Raising a lower bound for paired electrons, a few operators at a time: 10 electrons in 8 orbitals of difluoramine

Difluoramine (F₂HN, SMILES FNF, with its heavy atoms numbered from the left). Bond lengths in Å: F1–N, N–F3 1.38; N–H 1.04. We keep 10 electrons in 8 localized RHF/6-31G orbitals, and freeze the other 16. Filled in the mean field: 1 = σ(F1–N), 2 = σ(N–F3), 3 = σ(N–H), 4 = p(F3), 5 = p′(F3). Empty: 6 = σ*(F1–N), 7 = σ*(N–F3), 8 = σ*(N–H).

We keep only the states in which every orbital is empty or holds a pair (seniority zero), so that each orbital is a pseudospin. Let b_p remove the pair from orbital p, and n_p = b_p†b_p. Operators on different orbitals commute, b_p b_p = 0 and b_p b_p† = 1 − n_p. Then H = Σ ε_p n_p + Σ_(p<q) [V_pq n_p n_q + K_pq (b_p†b_q + b_q†b_p)], where ε is the energy of a pair, V the repulsion of two pairs and K the exchange integral. It is defined by these rounded values, in millihartree, and any others are zero.
ε1 = −8636, ε2 = −11678, ε3 = −8824, ε4 = −10599, ε5 = −10607, ε6 = −7407, ε7 = −9517, ε8 = −6360
V12 = 1586, V13 = 1773, V14 = 1180, V15 = 1156, V16 = 2432, V17 = 1782, V18 = 1596, V23 = 1773, V24 = 2680, V25 = 2698, V26 = 1782, V27 = 2432, V28 = 1596, V34 = 1261, V35 = 1258, V36 = 1991, V37 = 1991, V38 = 2376, V45 = 3186, V46 = 1272, V47 = 2319, V48 = 1169, V56 = 1267, V57 = 2330, V58 = 1165, V67 = 2019, V68 = 1788, V78 = 1788
K12 = 10, K13 = 20, K14 = 3, K16 = 218, K17 = 16, K18 = 14, K23 = 20, K24 = 47, K25 = 46, K26 = 16, K27 = 218, K28 = 14, K34 = 1, K35 = 1, K36 = 35, K37 = 35, K38 = 171, K45 = 45, K46 = 14, K47 = 25, K48 = 2, K56 = 2, K57 = 25, K58 = 2, K67 = 30, K68 = 23, K78 = 23

E₀ is the lowest energy of this H for 5 pairs. Leaving out states can only raise the energy, so a lower bound for this H is not one for the whole active space. ⟨H⟩ is linear in the moments, the expectation values of normal-ordered products. As H is real, we can take the state to be real, so that a product and its adjoint have the same moment. Minimizing ⟨H⟩ over all values of the moments that meet a chosen set of necessary conditions is a semidefinite program, and gives a lower bound (the moment or sum-of-squares hierarchy, or bootstrap).

The conditions that we impose are:
- Products of occupations have the moments of some probability distribution over determinants with 5 pairs. Any other moment has the box bounds ±0.5.
- The square O†O has ⟨O†O⟩ ≥ 0 for every real combination O of the operators in a chosen basis, so that their moment matrix ⟨A†B⟩ is positive semidefinite. The basis can hold products of b, b† and n on up to two orbitals. The matrix has a block for each change in the number of pairs: b (with nb), b† (with nb†), b†b (with 1, n and nn), bb and b†b†. A moment enters the program when it first appears in H or in a condition, so a larger basis can bring new unknowns. So we test a candidate on the known part of its matrix, leaving out the operators whose products with it are new moments.

This H is small enough to diagonalize, so we do that first. To make a trial state, we take the main kets of the exact lowest state, and optimize and round their amplitudes. This trial state, which we don't normalize, gives an upper bound. Its kets list the orbitals that hold a pair.
ψ = 200|1 2 3 4 5⟩ − 23|2 3 4 5 6⟩ − 23|1 3 4 5 7⟩ − 18|1 2 4 5 8⟩ − 3|1 2 4 5 6⟩ − 3|1 2 3 4 7⟩ − 3|1 2 3 5 7⟩ − 3|1 2 4 5 7⟩ + 3|3 4 5 6 7⟩ + 2|2 4 5 6 8⟩ + 2|1 4 5 7 8⟩ − |1 2 3 5 6⟩ − |2 3 4 5 7⟩
Its energy is U ≈ −31860.286, and its correlation energy, counted from its first ket, is 67. The orbitals hold 1.97, 1.97, 1.98, 2.00, 2.00, 0.03, 0.03 and 0.02 electrons. By the gap we mean U minus the lower bound, and by a gain or loss a rise or fall of the lower bound. We also use E₀ to judge our progress and decide when to stop.

We start with an empty basis. The bound is then −32869.

At each step we look for single operators or small groups that would rule out the current minimizer, and shortlist them, mainly by cheap estimates that use ψ. We try each candidate by solving again, and keep the one that raises the bound most per operator. Those that we show or work through are picked afterwards: the winner, and a sample that favours large gains and violations. Choices are made before rounding, and ties or very near ties are broken arbitrarily. Gains, losses and computed bounds follow from the rounded gaps, so a very small gain or loss shows as zero. Moments, matrix entries, weights and other diagnostics are each rounded from unrounded values, so they can disagree in the last digits, or show as zero when small. Numbers are computed in floating point unless they are called proved. Proved bounds are rounded outwards, and the windows between them come from the printed numbers, as do percentages. By the minimizer we mean the optimal moments, taken near their analytic centre if they aren't unique.

In tables, O combines the new operators, and perhaps some already in the basis, so that its square has a negative average at the minimizer.

Steps 1 to 4, showing only what we keep:
step | gap | add | O | ⟨O†O⟩ | in ψ | gain
1 | 1009 | n1, b1†b6 | b1†b6 + 0.4 n1 | −0.24 | 0.080 | 193
2 | 816 | n2, b2†b7 | b2†b7 + 0.4 n2 | −0.24 | 0.080 | 192
3 | 624 | n3, b3†b8 | b3†b8 + 0.4 n3 | −0.24 | 0.10 | 156
4 | 468 | b2†, b4†, b5† | b2† + b4† + b5† | −3.0 | 0.02 | 138

The dual solution is a certificate: it writes ⟨H⟩ as the bound plus nonnegative terms, such as weighted squares. A term's slack is its value in ψ, so the slacks add up to the gap and show where the bound, or ψ, falls short. In a tight certificate, an operator's square can therefore have a large weight only if the operator nearly annihilates ψ. A certificate's split into squares isn't unique, so squares that we quote in different places can come from different splits.

Step 5. The gap is 330. We try 31 candidates, and show 12.
Terms with most slack, taking at most one from each block: 70(0.5 + ⟨b3†b6⟩) has 34; 70(0.5 + ⟨b3†b7⟩) has 34.
(a) The minimizer has ⟨b5†b7⟩ = −0.5 (−0.01 in ψ; coefficient 50 in ⟨H⟩, counting every term with this moment), ⟨n5⟩ = 1 and ⟨n7⟩ = 0.01. For O = b5† + 0.4 b7†,
⟨O†O⟩ = [1 − ⟨n5⟩] + 0.16[1 − ⟨n7⟩] + 0.8⟨b5†b7⟩ = 0.00 + 0.16 − 0.40 = −0.24, against 0.15 in ψ.
Adding b7† would constrain ⟨b4†b7⟩ and ⟨b5†b7⟩, whose box-bound terms have slack 24 + 24 = 48. It gains 50.
(b) The minimizer has ⟨b1†b3⟩ = −0.5 (0.00 in ψ; coefficient 40 in ⟨H⟩) and ⟨b1†b4⟩ = −0.5 (0.00 in ψ; coefficient 6 in ⟨H⟩). For A = b1†, B = b3†, C = b4† and D = b7†,
⟨A†A⟩ = 1 − ⟨n1⟩ = 0.01
⟨A†B⟩ = ⟨b1†b3⟩ = −0.5, ⟨B†B⟩ = 1 − ⟨n3⟩ = 0.01
⟨A†C⟩ = ⟨b1†b4⟩ = −0.5, ⟨B†C⟩ = ⟨b3†b4⟩ = −0.5, ⟨C†C⟩ = 1 − ⟨n4⟩ = 0
⟨A†D⟩ = ⟨b1†b7⟩ = −0.5, ⟨B†D⟩ = ⟨b3†b7⟩ = −0.5, ⟨C†D⟩ = ⟨b4†b7⟩ = −0.5, ⟨D†D⟩ = 1 − ⟨n7⟩ = 0.99
So O = A + B + C + 0.6D has ⟨O†O⟩ = −4.4, against 0.34 in ψ.
Adding b1†, b3† and b7† would bring in the new moment ⟨b1†b5⟩, and constrain ⟨b3†b7⟩, ⟨b4†b7⟩, ⟨b5†b7⟩, ⟨b1†b3⟩ and 6 more, whose box-bound terms have slack 34 + 24 + 24 + 20 + 51 = 153. They gain 146, and separately they gain 13, 22 and 50.
(c) The minimizer has ⟨b3†b7⟩ = −0.5 (−0.01 in ψ; coefficient 70 in ⟨H⟩), ⟨n3⟩ = 0.99 and ⟨n3n7⟩ = 0.01. For O = b3†b7 + 0.4 n3,
⟨O†O⟩ = [⟨n7⟩ − ⟨n3n7⟩] + 0.16⟨n3⟩ + 0.8⟨b3†b7⟩ = 0.00 + 0.16 − 0.40 = −0.24, against 0.15 in ψ.
Adding b3†b7 would bring in 5 new moments, and constrain ⟨b3†b7⟩ and ⟨b7†b8⟩, whose box-bound terms have slack 34 + 23 = 57. It gains 29.
Gains from other candidates: b2†b6 → 14; b3†b1 → 20; b3†b2 → 20; b3†b6 → 29; b3, b6 and b7 → 84; b6, b7 and b8 → 75; b1† → 13; b3† → 22; n5b7† → 24.
We keep b7†. To see why b2† and b7† go together, note that b2†|1 3 4 5 7⟩ = b7†|1 2 3 4 5⟩. These kets have amplitudes −23 and 200 in ψ, so they cancel in b2† + 0.12 b7†. Its square averages to 0.00003 in ψ, against 0.013 for b2† alone. The new certificate has b7† in the square of b2† + 0.12 b7† + 0.11 b4† + 0.11 b5†, with weight 1829, and its cross terms with b7† supply all of the coefficient 50 of ⟨b4†b7⟩ in ⟨H⟩.

Step 6. The gap is 280.4. We try 31 candidates, and show 11.
Slack in each block or other part of the certificate, leaving out any that rounds to zero: box bounds 279, determinants 1.
(a) The minimizer has ⟨b3†b4⟩ = −0.5 (0.00 in ψ; coefficient 2 in ⟨H⟩), ⟨n3⟩ = 0.99 and ⟨n4⟩ = 1.00. For O = b3† + b4†,
⟨O†O⟩ = [1 − ⟨n3⟩] + [1 − ⟨n4⟩] + 2⟨b3†b4⟩ = 0.01 + 0.00 − 1.00 = −0.99, against 0.01 in ψ.
Adding b3† would constrain ⟨b3†b7⟩, ⟨b2†b3⟩, ⟨b3†b4⟩ and ⟨b3†b5⟩, whose box-bound terms have slack 34 + 20 + 1 + 1 = 56. It gains 50.7.
(b) The minimizer has ⟨b3†b4⟩ = −0.5 (0.00 in ψ; coefficient 2 in ⟨H⟩) and ⟨b1†b3⟩ = −0.5 (0.00 in ψ; coefficient 40 in ⟨H⟩). For A = b3†, B = b4†, C = b1† and D = b6†,
⟨A†A⟩ = 1 − ⟨n3⟩ = 0.01
⟨A†B⟩ = ⟨b3†b4⟩ = −0.5, ⟨B†B⟩ = 1 − ⟨n4⟩ = 0.00
⟨A†C⟩ = ⟨b1†b3⟩ = −0.5, ⟨B†C⟩ = ⟨b1†b4⟩ = −0.5, ⟨C†C⟩ = 1 − ⟨n1⟩ = 0.01
⟨A†D⟩ = ⟨b3†b6⟩ = −0.5, ⟨B†D⟩ = ⟨b4†b6⟩ = −0.5, ⟨C†D⟩ = ⟨b1†b6⟩ = −0.11, ⟨D†D⟩ = 1 − ⟨n6⟩ = 0.99
So O = A + B + 0.9C + 0.5D has ⟨O†O⟩ = −3.6, against 0.15 in ψ.
Adding b1†, b3† and b6† would bring in the new moment ⟨b1†b5⟩, and constrain ⟨b3†b6⟩, ⟨b3†b7⟩, ⟨b6†b7⟩, ⟨b1†b3⟩ and 9 more, whose box-bound terms have slack 34 + 34 + 30 + 20 + 83 = 201. They gain 170.2, and separately they gain 25.5, 50.7 and 33.8.
(c) The minimizer has ⟨b3†b6⟩ = −0.5 (−0.01 in ψ; coefficient 70 in ⟨H⟩), ⟨n6⟩ = 0.01 and ⟨n3n6⟩ = 0.01. For O = b3†b6 + 0.4 n3,
⟨O†O⟩ = [⟨n6⟩ − ⟨n3n6⟩] + 0.16⟨n3⟩ + 0.8⟨b3†b6⟩ = 0.00 + 0.16 − 0.40 = −0.24, against 0.15 in ψ.
Adding b3†b6 would bring in 5 new moments, and constrain ⟨b3†b6⟩ and ⟨b6†b8⟩, whose box-bound terms have slack 34 + 23 = 57. It gains 28.8.
Gains from other candidates: b2†b1 → 9.7; b2†b6 → 13.5; b1† → 25.5; b1† and b3† → 96.7; b1†, b3† and b8† → 138.8; b6† → 33.8; n7b1† → 12.7; n7b3† → 28.2.
We keep b1†, b3† and b6†. Note that b1†|2 3 4 5 6⟩ = b6†|1 2 3 4 5⟩. These kets have amplitudes −23 and 200 in ψ, so they cancel in b1† + 0.12 b6†. Its square averages to 0.00006 in ψ, against 0.013 for b1† alone. The new certificate has b6† in the square of b1† + 0.16 b3† + 0.13 b6† + 0.07 b2† + …, with weight 1634, and its cross terms with b6† supply all of the coefficient 70 of ⟨b3†b6⟩ in ⟨H⟩.

Step 7. The gap is 110.2. We try 29 candidates, and show 7.
Terms with most slack: 46(0.5 + ⟨b6†b8⟩) has 23; 46(0.5 + ⟨b7†b8⟩) has 23.
The off-diagonal moments that lower the minimizer's energy most, relative to ψ, are ⟨b6†b7⟩ = −0.5 (0.00 in ψ; coefficient 60 in ⟨H⟩), ⟨b6†b8⟩ = −0.5 (0.00 in ψ; coefficient 46 in ⟨H⟩), ⟨b7†b8⟩ = −0.5 (0.00 in ψ; coefficient 46 in ⟨H⟩) and ⟨b1†b8⟩ = −0.5 (0.00 in ψ; coefficient 28 in ⟨H⟩).
The minimizer has ⟨b6†b7⟩ = −0.5 (0.00 in ψ; coefficient 60 in ⟨H⟩), ⟨n6⟩ = 0.01 and ⟨n6n7⟩ = 0. For O = n6b7† + 0.4 b6†,
⟨O†O⟩ = [⟨n6⟩ − ⟨n6n7⟩] + 0.16[1 − ⟨n6⟩] + 0.8⟨b6†b7⟩ = 0.01 + 0.16 − 0.40 = −0.23, against 0.17 in ψ.
Adding n6b7† would bring in 5 new moments, and constrain ⟨b6†b7⟩, whose box-bound term has slack 23. It gains 17.7.
Other candidates:
add | O | ⟨O†O⟩ | in ψ | gain
n6, b6†b8 | n6 + b6†b8 | −1.0 | 0.02 | 22.5
b6, b7, b8 | b6 + b7 + b8 | −3.0 | 0.04 | 68.3
b8† | b4† + b5† + 0.7 b8† | −0.91 | 0.49 | 47.5
n1b8† | b1† + 0.4 n1b8† | −0.23 | 0.17 | 12.2
n2b8† | b2† + 0.4 n2b8† | −0.23 | 0.17 | 12.2
n6b7†, n7b6† | n6b7† + n7b6† | −1.0 | 0.03 | 22.6
We keep b8†. Note that b3†|1 2 4 5 8⟩ = b8†|1 2 3 4 5⟩. These kets have amplitudes −18 and 200 in ψ, so they cancel in b3† + 0.09 b8†. Its square averages to 0.00044 in ψ, against 0.0084 for b3† alone. The new certificate has b8† in the square of b3† + 0.2 b8† + 0.14 b6† + 0.14 b7† + …, with weight 867, and its cross terms with b8† supply all of the coefficient 342 of ⟨b3†b8⟩ in ⟨H⟩.

Step 8. The gap is 62.7. We try 30 candidates, and show 8.
Terms with most slack: the square of b7† + 0.99 b6† + 0.95 b8† + 0.43 b2† + … with weight 21 has 55.
(a) The minimizer has ⟨b6†b7⟩ = −0.5 (0.00 in ψ; coefficient 60 in ⟨H⟩), ⟨b6†b8⟩ = −0.49 (0.00 in ψ; coefficient 46 in ⟨H⟩), ⟨b7†b8⟩ = −0.49 (0.00 in ψ; coefficient 46 in ⟨H⟩), ⟨n6⟩ = 0.01, ⟨n7⟩ = 0.01 and ⟨n8⟩ = 0.01. For O = b6 + b7 + b8,
⟨O†O⟩ = ⟨n6⟩ + ⟨n7⟩ + ⟨n8⟩ + 2⟨b6†b7⟩ + 2⟨b6†b8⟩ + 2⟨b7†b8⟩ = 0.01 + 0.01 + 0.01 − 1.00 − 0.98 − 0.98 = −2.93, against 0.04 in ψ.
Adding b6, b7 and b8 gains 60.9.
(b) The minimizer has ⟨n6n8⟩ = 0.00. For O = n6b8† + n8b6†,
⟨O†O⟩ = [⟨n6⟩ − ⟨n6n8⟩] + [⟨n8⟩ − ⟨n6n8⟩] + 2⟨b6†b8⟩ = 0.01 + 0.01 − 0.98 = −0.96, against 0.02 in ψ.
Adding n6b8† and n8b6† would bring in 12 new moments. They gain 17.4, and separately they gain 13.6 and 14.7.
(c) The minimizer has ⟨n6n7⟩ = 0. For O = n6 + b6†b7,
⟨O†O⟩ = ⟨n6⟩ + [⟨n7⟩ − ⟨n6n7⟩] + 2⟨b6†b7⟩ = 0.01 + 0.01 − 1.00 = −0.98, against 0.03 in ψ.
Adding n6 and b6†b7 would bring in 7 new moments. They gain 24.4, though neither helps alone.
Gains from other candidates: b7†b6 and n7 → 24.4; n6b7† → 19.1; n7b6† → 19.0; n8b6† → 14.7; n7b8† → 13.5.
We keep b6, b7 and b8. The new certificate has b7 in the square of b6 + b7 + 0.71 b8, with weight 26, and its cross terms with b7 supply 51 of the coefficient 60 of ⟨b6†b7⟩ in ⟨H⟩.

If a square averages to −v at the minimizer, forcing it up to zero should raise the bound by about kv²/2, where k is its stiffness. A new operator often gains more than that, since it allows other squares too. One extra solve gives the stiffness of every square: 1/k = gᵀ(∇²Φ)⁻¹g, where g is the gradient of that average with respect to the independent moments, and Φ = −μ Σ log det is the interior-point solver's barrier, summed over the blocks and scalar inequalities, at the central path's point with μ = gap/200. These estimates can be a poor guide, so we leave them out at steps where box bounds account for much of the gap, and out of a step's table, or its set of worked examples, if that has an estimate far above the gap.

Step 9. The gap is 1.801. We try 24 candidates, and show 7.
Off the diagonal, the energy is lowered most by ⟨b1†b6⟩ = −0.1161 (−0.1135 in ψ; coefficient 436 in ⟨H⟩), ⟨b6†b7⟩ = −0.012 (0.001 in ψ; coefficient 60 in ⟨H⟩), ⟨b2†b7⟩ = −0.1152 (−0.1135 in ψ; coefficient 436 in ⟨H⟩) and ⟨b7†b8⟩ = −0.003 (0.001 in ψ; coefficient 46 in ⟨H⟩).
add | lowest eigenvector of the enlarged matrix | eigenvalue −v | eigenvector's square in ψ | k | kv²/2 | gain
b6†b1, b7†b2, b8†b3 | 0.8 n3 − 0.4 n1 − 0.4 n2 − 0.07 b8†b3 + … | −0.0049 | 0.00030 | 62000 | 0.74 | 0.173
b1 | 0.8 b6 + 0.5 b7 + 0.3 b8 + 0.1 b1 | −0.0085 | 0.0053 | 34000 | 1.2 | 0.464
b2 | 0.8 b7 + 0.5 b6 + 0.3 b8 + 0.1 b2 | −0.0082 | 0.0061 | 33000 | 1.1 | 0.422
n1b3†, n2b3† | 0.7 n1b3† + 0.7 n2b3† + 0.3 b3† + 0.1 b8† | −0.012 | 0.0013 | 9000 | 0.65 | 0.165
n1b3†, n2b3†, n8b3† | 0.6 n1b3† + 0.6 n2b3† + 0.3 b3† + 0.3 n8b3† + … | −0.013 | 0.0012 | 7000 | 0.59 | 0.165
n3b1† | 0.8 n3b1† + 0.5 b1† + 0.2 b6† − 0.07 b3† | −0.0061 | 0.00018 | 750 | 0.014 | 0.000
n2b3† | 0.8 n2b3† + 0.5 b3† − 0.1 b2† + 0.1 b8† | −0.0055 | 0.00051 | 770 | 0.012 | 0.000
We keep b1. Note that b6|2 3 4 5 6⟩ = b1|1 2 3 4 5⟩. These kets have amplitudes −23 and 200 in ψ, so they cancel in b6 + 0.12 b1. Its square averages to 0.00028 in ψ, against 0.013 for b6 alone. The new certificate has b1 in the square of b6 + 0.17 b7 + 0.13 b8 + 0.12 b1, with weight 158, and its cross terms with b1 supply 6.5 of the coefficient 32 of ⟨b1†b7⟩ in ⟨H⟩.

Step 10. The gap is 1.337. We try 28 candidates, and show 8.
Off the diagonal, the energy is lowered most by ⟨b7†b8⟩ = −0.011 (0.001 in ψ; coefficient 46 in ⟨H⟩), ⟨b2†b7⟩ = −0.1147 (−0.1135 in ψ; coefficient 436 in ⟨H⟩), ⟨b1†b6⟩ = −0.1145 (−0.1135 in ψ; coefficient 436 in ⟨H⟩) and ⟨b2†b6⟩ = −0.007 (0.000 in ψ; coefficient 32 in ⟨H⟩).
add | eigenvector | −v | in ψ | k | kv²/2 | gain
b6†b1, b7†b2, b8†b3 | 0.8 n3 − 0.4 n2 − 0.4 n1 − 0.07 b8†b3 + … | −0.0049 | 0.00030 | 66000 | 0.79 | 0.177
b8†b3, n1n8, n2n8 | 0.6 n2n8 + 0.6 n1n8 − 0.3 n3 + 0.2 n1 + … | −0.013 | 0.0010 | 7300 | 0.62 | 0.168
b2 | 0.8 b7 + 0.6 b8 + 0.1 b6 + 0.1 b2 + … | −0.0077 | 0.0045 | 82000 | 2.4 | 0.388
b3 | 0.8 b8 + 0.5 b7 + 0.2 b6 + 0.09 b3 + … | −0.0071 | 0.0036 | 100000 | 2.5 | 0.474
n7b8 | 0.7 b8 − 0.5 n7b8 + 0.5 b7 | −0.0020 | 0.0083 | 6200 | 0.012 | 0.009
n1b3† | 0.8 n1b3† + 0.5 b3† − 0.1 b1† + 0.1 b8† | −0.0056 | 0.00048 | 550 | 0.009 | 0.000
n1b3†, n2b3† | 0.7 n2b3† + 0.7 n1b3† + 0.3 b3† + 0.1 b8† | −0.012 | 0.0013 | 9200 | 0.66 | 0.167
n2b3† | 0.8 n2b3† + 0.5 b3† − 0.1 b2† + 0.1 b8† | −0.0056 | 0.00051 | 550 | 0.009 | 0.000
We keep b3. Note that b8|1 2 4 5 8⟩ = b3|1 2 3 4 5⟩. These kets have amplitudes −18 and 200 in ψ, so they cancel in b8 + 0.09 b3. Its square averages to 0.000006 in ψ, against 0.0080 for b8 alone. The new certificate has b3 in the square of b8 + 0.61 b6 + 0.18 b7 + 0.1 b3 + …, with weight 112, and its cross terms with b3 supply 14 of the coefficient 70 of ⟨b3†b6⟩ in ⟨H⟩.

Step 11. The gap is 0.863. We try 27 candidates, and show 8.
add | eigenvector | −v | in ψ | k | kv²/2 | gain
b6†b1, b7†b2, b8†b3 | 0.8 n3 − 0.4 n1 − 0.4 n2 − 0.07 b8†b3 + … | −0.0047 | 0.00030 | 73000 | 0.81 | 0.167
b2 | 0.7 b7 + 0.6 b8 + 0.4 b6 + 0.09 b2 + … | −0.0028 | 0.00036 | 100000 | 0.39 | 0.161
n1b8 | 0.9 n1b8 + 0.5 b8 + 0.1 b3 + … | −0.0053 | 0.00010 | 350 | 0.005 | 0.000
n1b8, n2b8 | 0.7 n1b8 + 0.7 n2b8 + 0.3 b8 + 0.1 b3 | −0.012 | 0.0001 | 10000 | 0.72 | 0.165
n2b8 | 0.9 n2b8 + 0.5 b8 + 0.1 b3 | −0.0053 | 0.00009 | 350 | 0.005 | 0.000
n3b6 | 0.8 n3b6 + 0.5 b6 + 0.2 b1 + … | −0.0057 | 0.00016 | 350 | 0.006 | 0.000
n1b3†, n2b3† | 0.7 n1b3† + 0.7 n2b3† + 0.3 b3† + 0.1 b8† | −0.012 | 0.0013 | 10000 | 0.72 | 0.163
n1b3†, n2b3†, n8b3† | 0.6 n1b3† + 0.6 n2b3† + 0.3 n8b3† + 0.3 b3† + … | −0.013 | 0.0012 | 8100 | 0.68 | 0.165
We keep b2.

Step 12. The gap is 0.702. We try 27 candidates, and show 9.
Slack by part: determinants 0.34, b 0.03, b† 0.33.
(a) The minimizer has ⟨n1n2n8⟩ = 0.001 (0.008 in ψ), ⟨n3⟩ = 0.99, ⟨n1n8⟩ = 0.004, ⟨n2n8⟩ = 0.004, ⟨n1b3†b8⟩ = −0.087 and ⟨n2b3†b8⟩ = −0.087. For O = n1b8 + n2b8 + 0.2 b3,
⟨O†O⟩ = ⟨n1n8⟩ + ⟨n2n8⟩ + 0.04⟨n3⟩ + 2⟨n1n2n8⟩ + 0.4⟨n1b3†b8⟩ + 0.4⟨n2b3†b8⟩ = 0.004 + 0.004 + 0.040 + 0.002 − 0.035 − 0.035 = −0.020, against 0.0007 in ψ.
Adding n1b8 and n2b8 would bring in 6 new moments, and give the enlarged matrix the lowest eigenvalue −0.012, whose eigenvector's square has stiffness 10000, which suggests a gain of 0.72, except that a gain can't exceed the gap. They gain 0.164, though neither helps alone.
(b) The minimizer has ⟨n1n2n3⟩ = 0.973 (0.966 in ψ). For A = n1b3†, B = n2b3† and C = b8†,
⟨A†A⟩ = ⟨n1⟩ − ⟨n1n3⟩ = 0.004
⟨A†B⟩ = ⟨n1n2⟩ − ⟨n1n2n3⟩ = 0.001, ⟨B†B⟩ = ⟨n2⟩ − ⟨n2n3⟩ = 0.005
⟨A†C⟩ = ⟨n1b3†b8⟩ = −0.087, ⟨B†C⟩ = ⟨n2b3†b8⟩ = −0.087, ⟨C†C⟩ = 1 − ⟨n8⟩ = 0.99
So O = A + B + 0.2C has ⟨O†O⟩ = −0.019, against 0.0025 in ψ.
Adding n1b3† and n2b3† would bring in 10 new moments, and give eigenvalue −0.012 and stiffness 10000, so we expect 0.72, except that a gain can't exceed the gap. They gain 0.162, though neither helps alone.
(c) The minimizer has ⟨n2n8⟩ = 0.0044 (0.008 in ψ). For O = n2b8 + 0.1 b3,
⟨O†O⟩ = ⟨n2n8⟩ + 0.01⟨n3⟩ + 0.2⟨n2b3†b8⟩ = 0.0044 + 0.0099 − 0.0174 = −0.0031, against 0.00023 in ψ.
Adding n2b8 would bring in the new moments ⟨n2b1†b8⟩, ⟨n2b6†b8⟩ and ⟨n2b7†b8⟩, and give eigenvalue −0.0053 and stiffness 290, so we expect 0.004. It gains 0.000.
Gains from other candidates: b6†b1, b7†b2 and b8†b3 → 0.169; b8†b3 → 0.007; b8†b3, n1n8 and n2n8 → 0.168; n3b1† → 0.000; n2b3† → 0.000; n3b2† → 0.000.
We keep n1b8 and n2b8.

Step 13. The gap is 0.538. We try 30 candidates, and show 10.
Terms with most slack: the square of b2† + 0.72 b1† + 0.45 b4† + 0.2 b5† + … with weight 963 has 0.21; 248⟨n1n2n4n5n7⟩ has 0.05.
Off the diagonal, the energy is lowered most by ⟨b1†b6⟩ = −0.1146 (−0.1135 in ψ; coefficient 436 in ⟨H⟩), ⟨b1†b8⟩ = −0.006 (0.000 in ψ; coefficient 28 in ⟨H⟩) and ⟨b4†b6⟩ = −0.011 (−0.005 in ψ; coefficient 28 in ⟨H⟩).
add | eigenvector | −v | in ψ | k | kv²/2 | gain
n4, b4†b6 | b4†b6 + 0.011 n4 | −0.00012 | 0.000038 | 2300000 | 0.017 | 0.014
b8†b3 | 0.9 b3†b8 + 0.4 n3 − 0.1 n2 − 0.023 b8†b3 + … | −0.00030 | 0.00057 | 110000 | 0.005 | 0.004
n1n3 | 0.9 b3†b8 + 0.3 n3 − 0.2 n1n3 − 0.1 n2 + … | −0.00027 | 0.00048 | 130000 | 0.005 | 0.004
n2n3 | 0.9 b3†b8 + 0.3 n3 − 0.2 n2n3 − 0.1 n1 + … | −0.00027 | 0.00048 | 130000 | 0.005 | 0.004
b4 | 0.7 b6 + 0.6 b7 + 0.4 b8 + 0.017 b4 + … | −0.00027 | 0.00020 | 1300000 | 0.047 | 0.037
n3b1† | 0.8 n3b1† + 0.5 b1† + 0.2 b6† − 0.1 b3† | −0.00063 | 0.00021 | 25000 | 0.005 | 0.001
n1b8† | 0.8 b2† + 0.4 b3† + 0.3 b8† − 0.3 n1b8† + … | −0.0014 | 0.0010 | 180 | <0.001 | 0.009
n2b8† | 0.8 b1† + 0.3 b8† + 0.3 b3† − 0.3 n2b8† + … | −0.0017 | 0.0012 | 150 | <0.001 | 0.007
n6b4† | n6b4† + 0.3 b4† + … | −0.00016 | 0.000078 | 1100000 | 0.014 | 0.014
b1†b6†, b1†b8† | b1†b6† − 0.06 b1†b8† | −0.000050 | 0.000075 | 9400000 | 0.012 | 0.024
We keep b4.

With 23 operators added, the bound is −31860.787 and the gap is 0.501. We stop here to keep the program small.

Gains from completing one block: b†b → 0.289; b → 0.287; b† → 0.285; bb → 0.003; b†b† → 0.040.
Putting every allowed operator into the basis would leave a gap of 0.212.

To see which of the first 12 choices still matter, we take each out of the final basis in turn:
operators | gain when added | loss if removed now
n1, b1†b6 | 193 | 0.167
n2, b2†b7 | 192 | 0.167
n3, b3†b8 | 156 | 0.167
b2†, b4†, b5† | 138 | 183.4
b7† | 50 | 25.88
b1†, b3†, b6† | 170.2 | 35.1
b8† | 47.5 | 3.38
b6, b7, b8 | 60.9 | 62.1
b1 | 0.464 | 0.300
b3 | 0.474 | 0.402
b2 | 0.161 | 0.158
n1b8, n2b8 | 0.164 | 0.167

For a proof in whole numbers, we take the conditions that we chose, and leave out operators or split blocks wherever that loses little. We then search for whole numbers near their sum-of-squares certificate for 20⟨H⟩, by lattice reduction and simulated annealing, having found nothing good enough for 10⟨H⟩. Each Gram matrix Z below is given by its lower triangle. It is positive semidefinite, since in Gaussian elimination every pivot is positive, and so Σ Z_AB ⟨A†B⟩ ≥ 0.

b3†b8: 1892
n3: 348 76
n1: −95 −24 16
n2: −91 −22 0 14
Pivots: 1892, 12, 7.7, 0.12

b6: 5906
b7: 535 2203
n1b8: 0 0 942
n2b8: 0 0 360 918
b8: 385 380 −200 −233 896
b1: 698 87 0 0 56 83
b2: 86 260 0 −5 53 13 31
b3: 116 72 95 91 50 15 9 23
b4: 56 32 0 0 10 7 4 2 1
Pivots: 5906, 2155, 942, 780, 742, 0.18, 0.14, 0.05, 0.05

b2†: 35206
b3†: 391 34255
b1†: 187 385 31486
b4†: 936 18 53 20766
b5†: 920 20 0 900 20696
b7†: 4100 628 233 468 500 502
b6†: 234 584 3662 224 40 65 438
b8†: 227 3022 224 30 40 80 75 269
Pivots: 35206, 34251, 31481, 20741, 20635, 0.18, 0.19, 0.13

Subtract the averages of all these from 20⟨H⟩. For example, these coefficients of 20⟨H⟩ split as follows:
⟨b1†b6⟩: 8720 = 1396 (b) + 7324 (b†)
⟨b1†b7⟩: 640 = 174 (b) + 466 (b†)
⟨b2†b4⟩: 1880 = 8 (b) + 1872 (b†)
⟨b2†b7⟩: 8720 = 520 (b) + 8200 (b†)
⟨b3†b6⟩: 1400 = 232 (b) + 1168 (b†)
⟨b3†b7⟩: 1400 = 144 (b) + 1256 (b†)
⟨b3†b8⟩: 6840 = 696 (b†b) + 100 (b) + 6044 (b†)
⟨b4†b7⟩: 1000 = 64 (b) + 936 (b†)
⟨b5†b7⟩: 1000 = 1000 (b†)
The part of the remainder that has only occupations is −143618 − 141333⟨n1⟩ − 198399⟨n2⟩ − 142324⟨n3⟩ − 191215⟨n4⟩ − 191444⟨n5⟩ − 153608⟨n6⟩ − 192041⟨n7⟩ − 129719⟨n8⟩ + 31720⟨n1n2⟩ + 35508⟨n1n3⟩ + 23600⟨n1n4⟩ + 23120⟨n1n5⟩ + 48640⟨n1n6⟩ + 35640⟨n1n7⟩ + 31378⟨n1n8⟩ + 35504⟨n2n3⟩ + 53600⟨n2n4⟩ + 53960⟨n2n5⟩ + 35640⟨n2n6⟩ + 48640⟨n2n7⟩ + 31468⟨n2n8⟩ + 25220⟨n3n4⟩ + 25160⟨n3n5⟩ + 39820⟨n3n6⟩ + 39820⟨n3n7⟩ + 49412⟨n3n8⟩ + 63720⟨n4n5⟩ + 25440⟨n4n6⟩ + 46380⟨n4n7⟩ + 23380⟨n4n8⟩ + 25340⟨n5n6⟩ + 46600⟨n5n7⟩ + 23300⟨n5n8⟩ + 40380⟨n6n7⟩ + 35760⟨n6n8⟩ + 35760⟨n7n8⟩ − 720⟨n1n2n8⟩.
Its lowest values on determinants are −637221 on n1n2n3n4n5, −637207 on n1n3n4n5n7, −637204 on n2n3n4n5n6, −637202 on n1n2n4n5n8, −636492 on n1n4n5n7n8 and −636395 on n2n4n5n6n8.
Every other moment cancels.
So E₀ ≥ −637221/20. The computed bound was −31860.787, so this shorter proof gives up 0.263.

With the trial state, we have proved −31861.050 ≤ E₀ ≤ −31860.286, a window of 0.764, or 1.1% of ψ's correlation energy. Our earlier diagonalization gave E₀ ≈ −31860.498, so the lower bound is off by 0.552 and the upper by 0.212.